Weighted clusters for the SU(3) Heisenberg model on a bond-depleted square lattice, J = (1, 1)

SU(3) spins, each with three colours, sit on an infinite square lattice with 1/5 of its bonds removed. Its 2D cell has five sites (A, B1 to B4), and B1(0,1) is B1 shifted by (0,1) cells. Each cell's eight bonds form two symmetry classes:
class 1, J₁ = 1: A–B1(0,1), A–B2, A–B3(1,0), A–B4(1,1) (making four-arm stars)
class 2, J₂ = 1: B1–B2, B1–B4, B2–B3, B3–B4 (making squares)
H = Σ J Pᵢⱼ counts each bond once. Pᵢⱼ swaps two sites' colours. Bound the ground-state energy per site, e.

Bounds are rounded outwards (lower ones down, upper ones up). Unless stated otherwise, gaps and percentages come from the printed numbers.

Let p₁, p₂ be the means of ⟨P⟩ over each class. Then e = 0.8 p₁ + 0.8 p₂. The contents of Young diagrams with at most three rows show 4p₁ ≥ −2 on a four-arm star (A, B2, B1(0,1), B3(1,0), B4(1,1)) and 4p₂ ≥ −2 on a square (B1, B3, B2, B4). Multiplying by 0.2 and 0.2 and summing gives e ≥ −0.8000.

Any state bounds e from above. These repeat a unit along the given cell vectors, perhaps with commuting or disjoint gates on top, so that interval arithmetic can evaluate them on the infinite lattice.
optimized unit | repeated by | e ≤
five unentangled spins | (1,0) (0,1) | 10⁻⁶
one 10-site cluster | (1,1) (1,−1) | −0.5580
two 10-site clusters joined by four 3-site gates | (2,0) (0,2) | −0.6391

For Anderson's cluster bound, spread one cell's total couplings, 4 for p₁ and 4 for p₂, over the matching terms in a cluster, to make an operator W. Averaged over its symmetry copies, ⟨W⟩ = 5e in the ground state, so e ≥ λ/5 for its lowest eigenvalue λ. The weights can be tuned, and other terms added with weights that cancel over equivalent places, since neither changes that average. These are five of 38 clusters tried with tuned weights, each the best trade-off of bound and simplicity in its size range, except IV, picked as a weaker contrast:
I, B1 with its three neighbours and one further site: B1, A(0,−1), B2, B4, B2(0,−1)
II, B1 with its three neighbours and three further sites: B1, A(0,−1), B2, B4, B3, B2(0,−1), B4(1,0)
III, a class-1 bond with its five neighbours and two further sites: A, B1(0,1), B2, B4(0,1), B4(1,1), B2(0,1), B3(1,0), B3(0,1), B3(1,1)
IV, A with its four neighbours and four further sites: A, B2, B1(0,1), B3(1,0), B4(1,1), B1, B2(1,0), B4(0,1), B3(1,1)
V, a class-1 bond with its five neighbours and four further sites: A, B1(0,1), B2, B4(0,1), B4(1,1), B2(0,1), B3(1,0), B3(0,1), B3(1,1), A(0,1), B1

The table has certified lower bounds on e, with the number of free weights in brackets. The gap is from a row's best bound to the best trial state's energy, relative to 1.1724, that state's depth below the infinite-temperature energy 8/15.
cluster | sites | bonds by class | equal weights | tuned weights | added pair terms | added three-site terms | gap | seconds
I | 5 | 2+2 | −1.1613 | −1.0357 (2) | none free | none free | 34% | 0.2
II | 7 | 3+4 | −0.9111 | −0.8503 (5) | −0.8503 (7) | −0.8436 (11) | 17% | 0.5
III | 9 | 4+5 | −0.8502 | −0.7567 (7) | −0.7500 (19) | −0.7420 (46) | 8.8% | 3
IV | 9 | 4+4 | −1.0777 | none free | none free | none free | 37% | 0.1
V | 11 | 6+6 | −0.8967 | −0.7565 (10) | −0.7463 (31) | not run | 9.1% | 29
On III, tuned weights close 44% of the gap from −0.8502, added pair terms 3.2% and added three-site terms 3.8%. The 7 sites of II beat the 9 of IV by 0.2341.

Number the sites of III from 1 to 9. Each row's terms share its weight evenly.
for | terms | equal weight | mean in a ground state of that W | tuned weight
p₁ | 1–2 | 1 | −0.182 | 1.504
p₁ | 1–3 | 1 | −0.781 | 0.831
p₁ | 1–5 | 1 | −0.191 | 0.835
p₁ | 1–7 | 1 | −0.781 | 0.83
p₂ | 2–4 | 0.8 | −0.475 | 1.224
p₂ | 2–6 | 0.8 | −0.475 | 1.224
p₂ | 4–8 | 0.8 | −0.500 | 0.775
p₂ | 5–9 | 0.8 | −0.945 | 0.002
p₂ | 6–8 | 0.8 | −0.500 | 0.775
Equal weights let p₁ be −0.781 on 1–7 but −0.182 on the equivalent 1–2. Tuning gives these two terms the weights 0.83 and 1.5, and both means become −0.467 in a mixture of the tuned W's lowest states. For the Young diagrams [4,4,1], [3,3,3], [4,3,2], [5,3,1], [5,2,2], W's lowest levels are −3.7833, −3.7832, −3.7831, −3.7825, −3.7818, and no other sector goes below the least of them. With these rounded weights, interval Cholesky factorization proves W ≥ −3.7833, so e ≥ −0.7567.

That optimum still tells apart operators that the lattice makes equivalent. Added terms equalize the sets (a), (b) and (c) in turn, each the best of up to four tried, using six of the twelve further free weights.
set | added terms | mean just before its turn | weight
(a) | P on 2–3 | 0.423 | 0.031
(a) | P on 2–5 | 0.480 | 0.031
(a) | P on 3–7 | 0.029 | −0.031
(a) | P on 5–7 | −0.014 | −0.031
(a) | P on 6–9 | 0.074 | 0
(b) | P on 2–7 | 0.074 | 0.031
(b) | P on 3–5 | −0.499 | −0.031
(c) | P on 2–8 | 0.897 | 0.01
(c) | P on 4–6 | −0.359 | −0.01
The nine earlier weights are now 1.338, 0.888, 0.887, 0.887, 1.183, 1.183, 0.817, 0, 0.817. With this rounding, W ≥ −3.7544, so e ≥ −0.7509, a gain of 0.0058. With unrounded weights, the three steps bring 46.7%, 21.5% and 31.8% of the gain. The table's −0.7500 comes from a separate certificate, with all 19 free weights tuned to seven decimals.

The best lower bound is the table's entry for III with added three-site terms, whose certificate isn't printed. So −0.7420 ≤ e ≤ −0.6391, which is 0.6391 to 0.7420 below the unentangled state's 0. Diagonalizing 10 sites with periods (1,1) (1,−1) gives an uncertified −0.6699.
uncertified mean | optimum of cluster III | best trial state | difference × coefficient in e
p₁ | −0.4565 | −0.3489 | 0.0861
p₂ | −0.4710 | −0.4500 | 0.0168
The last column adds up to 0.1029, which is cluster III's gap.

Retuning cluster III, without added terms, at other values of J₂ gives these bounds, beside its uncertified means:
J₂ | e ≥ | p₁ | p₂
0.25 | −0.4827 | −0.50 | −0.43
0.5 | −0.5698 | −0.49 | −0.44
0.75 | −0.6617 | −0.47 | −0.47
1.25 | −0.8531 | −0.46 | −0.48
1.5 | −0.9504 | −0.46 | −0.49
2 | −1.1464 | −0.45 | −0.49
Used as a trial state at another J₂, the original ground state has energy e + (0.8 p₂)(J₂ − 1), which can't be below that row's bound. Since e ≤ −0.6391, J₂ = 2 gives p₂ ≥ (−1.1464 + 0.6391)/0.8 ≥ −0.635 and J₂ = 0.25 gives p₂ ≤ (−0.4827 + 0.6391)/(−0.6) ≤ −0.260.